A moment bootstrap for the extended Hubbard model on the frustrated diamond chain at n = 1

Spin-½ electrons move on an infinite one-dimensional lattice with sites A, B and C in each cell. Each cell's bonds, with the far end's cell offset in brackets, are of two types:
  α (sides): A–B, A–C, B–A(1), C–A(1), with t = 1, V = 3
  β (short diagonals): B–C, with t = 0.3, V = 0.9
Coordination numbers are 4 for A, and 3 for B and C.

  H = Σ_bonds [−t T_ij + V q_i q_j] + Σ_sites (U/2) q_i²,

with T_ij = Σ_σ (c†_iσ c_jσ + h.c.) and q_i = n_i − 1. Here U = 4. There is n = 1 electron per site, and e is the ground-state energy per site. Which families of operators raise the lower bound on e most?

Bounds on e are rounded outwards (lower ones down, upper ones up). Gaps and percentages come from the rounded bounds.

For any operators O_a, the matrix ⟨O_a† O_b⟩ is positive semidefinite. The expectation values (moments) of a ground state averaged over the symmetries of H obey this. So the least energy of all symmetric moments that do, and that have the given density, is a lower bound, which a sum of squares certifies. Sites are named by position, so B1 is site B of cell 1. The equations of motion
  [c↑(A1), H] = −[c↑(B0) + c↑(C0) + c↑(B1) + c↑(C1)] + 4(n↓(A1) − ½) c↑(A1) + 3 [q(B0) + q(C0) + q(B1) + q(C1)] c↑(A1),
  [c↑(B0), H] = −[c↑(A0) + c↑(A1)] + 4(n↓(B0) − ½) c↑(B0) − 0.3 c↑(C0) + 3 [q(A0) + q(A1)] c↑(B0) + 0.9 q(C0) c↑(B0)
suggest which O to try.

Positive density matrices on single bonds, kept throughout, give e ≥ −4.23874. At that optimum the amplitudes g = ⟨c†_i↑ c_j↑⟩ around site A have Σg² = 4 × 0.464² ≈ 0.861, above Pauli's limit ⟨n↑⟩(1 − ⟨n↑⟩) = 0.500 × 0.500 ≈ 0.250. Operators are taken from windows: those of radius 0 to 4, counted in bonds, around the site A0 hold 1, 5, 7, 11 and 13 sites. Taking as O every c_i and c†_i in the largest window gives −3.41689. That optimum has Σg² = 4 × 0.2234² ≈ 0.200. The site is empty, spin up, spin down or doubly occupied with probabilities 0.4737, 0.0263, 0.0263 and 0.4737, for which Cauchy–Schwarz allows 0.0263(√0.4737 + √0.4737)² ≈ 0.050, so no state has these moments. Adding b_iσ = (2n_i,−σ − 1)c_iσ gives −2.88902. With windows of radius 0, 1, 2, 3 and 4 this bound is −4.23874, −2.98765, −2.90794, −2.89177 and −2.88902.

Upper bounds come from trial states. Uncorrelated sites, filled at random so as to minimize just the on-site terms, have energy 0. A Hartree–Fock state in a doubled cell (local spins up to 0.26, hardly any net spin) gives e ≤ −1.17708. Matrix-product states of bond dimension 16, 40 and 100 give e ≤ −1.19256, −1.19282 and −1.19287. Large domains of trial states with densities 2/3 and 4/3 give e ≤ −1.95450. A gap is the distance from a lower bound to −1.95450, relative to the energy 1.95450 gained over the uncorrelated sites.

Each round now tries every remaining family and keeps the best. One-site operators fill the window of radius 2, and the others that of radius 1, which has 6 bonds. Here a pair i, j is a bond; a triple i, j, k is any three connected sites; l is two bonds from i; S is the spin. Adjoints and all spin components are included. The 4-site ρ is the density matrix of the sites A0 B0 C0 A1. A ground state also has ⟨[H, O]⟩ = 0, which is tried for number-conserving O of low degree whose equation needs no new moments. Each entry is the rise of the rounded lower bound, in percent of the distance 0.93452 from −2.88902 to the upper bound, and 0 stands for anything under 0.05.
family | new moments at first | round 1 | round 2 | round 3 | round 4 | round 5
{n_i, n_i², S_i, c†_i c_j} | 61 | 88.5 | 0.3 | 0.1 | 0 | 0
{c_i c_i, c_i c_j} | 25 | 30.7 | 0 | 0 | 0 | 0
q_i c_j | 74 | 96.5 | kept | kept | kept | kept
S_i c_j | 81 | 5.9 | 0.9 | kept | kept | kept
c†_i c_j c_j | 77 | 1.9 | 0.5 | 0.3 | 0.1 | 0.1
S_i S_j | 12 | 0 | 0 | 0 | 0 | 0
q_i q_j | 8 | 0 | 0 | 0 | 0 | 0
c†_i c_j c_k | 272 | 0.3 | 0.7 | 1.0 | kept | kept
S_i c_l | 56 | 0 | 0 | 0.1 | 0.1 | 0
4-site ρ | 283 | 76.7 | 0.7 | 0.5 | 0.6 | kept
⟨[H, O]⟩ = 0 | 0 | no equations | 0 | 0 | 0 | 0.2
Most of what {n_i, n_i², S_i, c†_i c_j} offered in round 1 is also supplied by q_i c_j. Most of what 4-site ρ offered in round 1 is also supplied by q_i c_j.

In the ladder each row adds to those above it. The last columns are some uncertified means at one optimum. Sums and limits use their unrounded values.
added | moments | largest matrix | seconds for this solve alone | lower bound | gap | q_i² on B and C | T_ij on α | q_i q_j on α | T_ij on β | q_i q_j on β | Σg² | its Cauchy–Schwarz limit
bonds only | 22 | 4 | <0.1 | −4.23874 | 117% | 0.686 | 1.856 | −0.686 | 1.856 | −0.686 | 0.861 | 0.215
c_i | 35 | 13 | <0.1 | −3.41689 | 75% | 0.947 | 0.894 | −0.947 | 0.465 | −0.947 | 0.200 | 0.050
b_i | 64 | 26 | <0.1 | −2.88902 | 48% | 0.852 | 0.680 | −0.852 | 0.337 | −0.817 | 0.116 | 0.126
q_i c_j | 138 | 38 | <0.1 | −1.98699 | 1.7% | 0.949 | 0.417 | −0.895 | 0.012 | 0.911 | 0.043 | 0.077
S_i c_j | 227 | 50 | 0.2 | −1.97900 | 1.3% | 0.949 | 0.402 | −0.899 | 0.009 | 0.914 | 0.040 | 0.073
c†_i c_j c_k | 493 | 86 | 1 | −1.96925 | 0.75% | 0.949 | 0.390 | −0.901 | 0.006 | 0.915 | 0.038 | 0.071
4-site ρ | 740 | 86 | 2 | −1.96341 | 0.46% | 0.952 | 0.387 | −0.902 | 0.008 | 0.913 | 0.037 | 0.069
⟨[H, O]⟩ = 0 | 740 | 86 | 2 | −1.96180 | 0.37% | 0.958 | 0.373 | −0.909 | 0.006 | 0.920 | 0.035 | 0.066
all the others at once | 903 | 106 | 2 | −1.95926 | 0.24% | 0.961 | 0.373 | −0.910 | 0.005 | 0.924 | 0.035 | 0.066
A spin with four neighbours has Σ_j S_i·S_j ≥ −1.5. In the row 'b_i', site A holds a spin with probability 0.148, which allows −0.222, yet the sum is −0.265. The later rows respect this to 0.01 at that site.

From the bound −1.96180 after round 5, leaving out q_i c_j costs 0.11731; c_i costs 0.01737; c†_i c_j c_k costs 0.01053; 4-site ρ costs 0.00734; b_i costs 0.00663; S_i c_j costs 0.00634; ⟨[H, O]⟩ = 0 costs 0.00161.

The gap 0.00476 of the best bound splits among the terms of H by the difference of their uncertified means:
term | coefficient per site | mean in the bound | in the best trial state | part of the gap
q_i² on A | 2/3 | 0.92935 | 0.93102 | 0.00111
q_i² on B and C | 4/3 | 0.96132 | 0.96476 | 0.00459
T_ij on α bonds | −4/3 | 0.37302 | 0.36791 | 0.00681
q_i q_j on α bonds | 4 | −0.90999 | −0.91233 | −0.00936
T_ij on β bonds | −0.1 | 0.00493 | 0.00406 | 0.00009
q_i q_j on β bonds | 0.3 | 0.92413 | 0.92913 | 0.00150
These approximate parts add up to 0.00474.

Result: −1.95926 ≤ e ≤ −1.95450, a gap of 0.24%. The best single-domain mean-field energy found, −1.17708, is too high by 0.77742 to 0.78218.